Relaxation rate of a birth–death process with self-repressed production

A count n = 0, 1, 2, … rises by one at rate b(n) = 2n + 40/(n + 3) (division + self-repressed production) and falls by one at rate d(n) = 0.02n(n − 1)(n − 2) + 16n/(n + 3) (three-body loss + Michaelis–Menten removal). Bound the generator's gap Δ, with no cut-off on n.

Bounds are rounded outwards (lower ones down, upper ones up), and the constant B in Hardy's inequality is rounded up. Percentages come from the printed bounds.

For any observable f, the differences f(n+1) − f(n) decay under a tridiagonal matrix whose row n is −d(n), a(n) = b(n) + d(n+1), −b(n+1). Constants drop out, so its lowest level is Δ. A positive trial vector with successive ratios v(n) gives Chen's Barta-type bound Δ ≥ inf κ(n), κ = a(n) − d(n)/v(n−1) − b(n+1)v(n).
With v = 1, κ = (3n⁴ + 18n³ − 85n² − 736n + 3200)/[50(n + 3)(n + 4)], and runs 16/3, 2.4, 79/75, 0.455, 51/175, 19/45, 7/9, …. Its least value is at n = 4, so Δ ≥ 51/175.

From π(n+1)/π(n) = b(n)/d(n+1), the equilibrium π runs 0.0067, 0.022, 0.042, 0.062, 0.081, 0.10, 0.114, 0.122, 0.120, 0.106, 0.085, 0.061, 0.038, 0.022, 0.011, 0.0048, …, with median 7. Hardy's inequality gives Δ ≥ 1/(4B), where B is the largest product of a tail's probability and the resistance Σ1/(πb) between it and the median. From the unrounded π, the largest on each side are 0.2138 × 2.099 for n ≤ 4 and 0.2243 × 1.321 for n ≥ 10. So Δ ≥ 1/(4 × 0.449) ≥ 0.556.

To force κ ≥ x, take p(n) = b(n+1)v(n) from the pivots p(n) = a(n) − x − b(n)d(n)/p(n−1). Long values of b, d and a are shown to five digits, but used unrounded:
n | b | d | a | p at x = 1.61, rounded down | at 1.62, up
0 | 40/3 | 0 | 52/3 | 15.723 | 15.714
1 | 12 | 4 | 18.4 | 13.737 | 13.726
2 | 12 | 6.4 | 20.12 | 12.919 | 12.905
3 | 38/3 | 8.12 | 22.290 | 12.718 | 12.7
4 | 96/7 | 1684/175 | 872/35 | 12.927 | 12.903
5 | 15 | 11.2 | 421/15 | 13.46 | 13.427
6 | 148/9 | 196/15 | 1433/45 | 14.27 | 14.222
7 | 18 | 15.4 | 9998/275 | 15.32 | 15.246
8 | 216/11 | 5048/275 | 41.716 | 16.578 | 16.454
9 | 64/3 | 22.08 | 9368/195 | 18.017 | 17.794
10 | 300/13 | 1736/65 | 55.448 | 19.63 | 19.192
11 | 174/7 | 1133/35 | 2242/35 | 21.455 | 20.511
12 | 80/3 | 39.2 | 5549/75 | 23.654 | 21.403
13 | 28.5 | 47.32 | 85.356 | 26.732 | 20.726
14 | 516/17 | 56.856 | 98.286 | 32.118 | 13.401
15 | 290/9 | 1019/15 | 112.90 | 43.132 | −52.067
16 | 648/19 | 7664/95 | 12284/95 | – | –
As p(15) ≥ b(16), continue with v = 1. Then κ(16 + j) − 1.61 ≥ (6j⁴ + 420j³ + 10613j² + 112761j + 418820)/[100(j + 19)(j + 20)] ≥ 0, so Δ ≥ 1.61. The pivot −52.067 shows that a finite block has a level at or below 1.62, so Δ ≤ 1.62.

The same two tests, with x optimized:
pivots kept | tail v | Δ ≥ | Δ ≤ | width over the best upper bound | seconds
3 | 1 | 0.291 | 7.47 | 445% | 0.1
6 | 1 | 0.597 | 3.32 | 169% | 0.09
9 | 1 | 1.06 | 2.10 | 64% | 0.1
12 | 1 | 1.536 | 1.710 | 11% | 0.1
15 | 1 | 1.6103 | 1.6229 | 0.78% | 0.1
18 | 1 | 1.61413 | 1.61452 | 0.024% | 0.1
21 | 1 | 1.61421 | 1.61423 | 0.0012% | 0.1

So 1.61421 ≤ Δ ≤ 1.61423, a width of 0.0012% of the upper bound. Hardy reaches 34% of that bound, and v = 1 reaches 18%. The test function n has ⟨b⟩/Var n ≈ 18.6/9.53, about 1.21 times that bound (uncertified).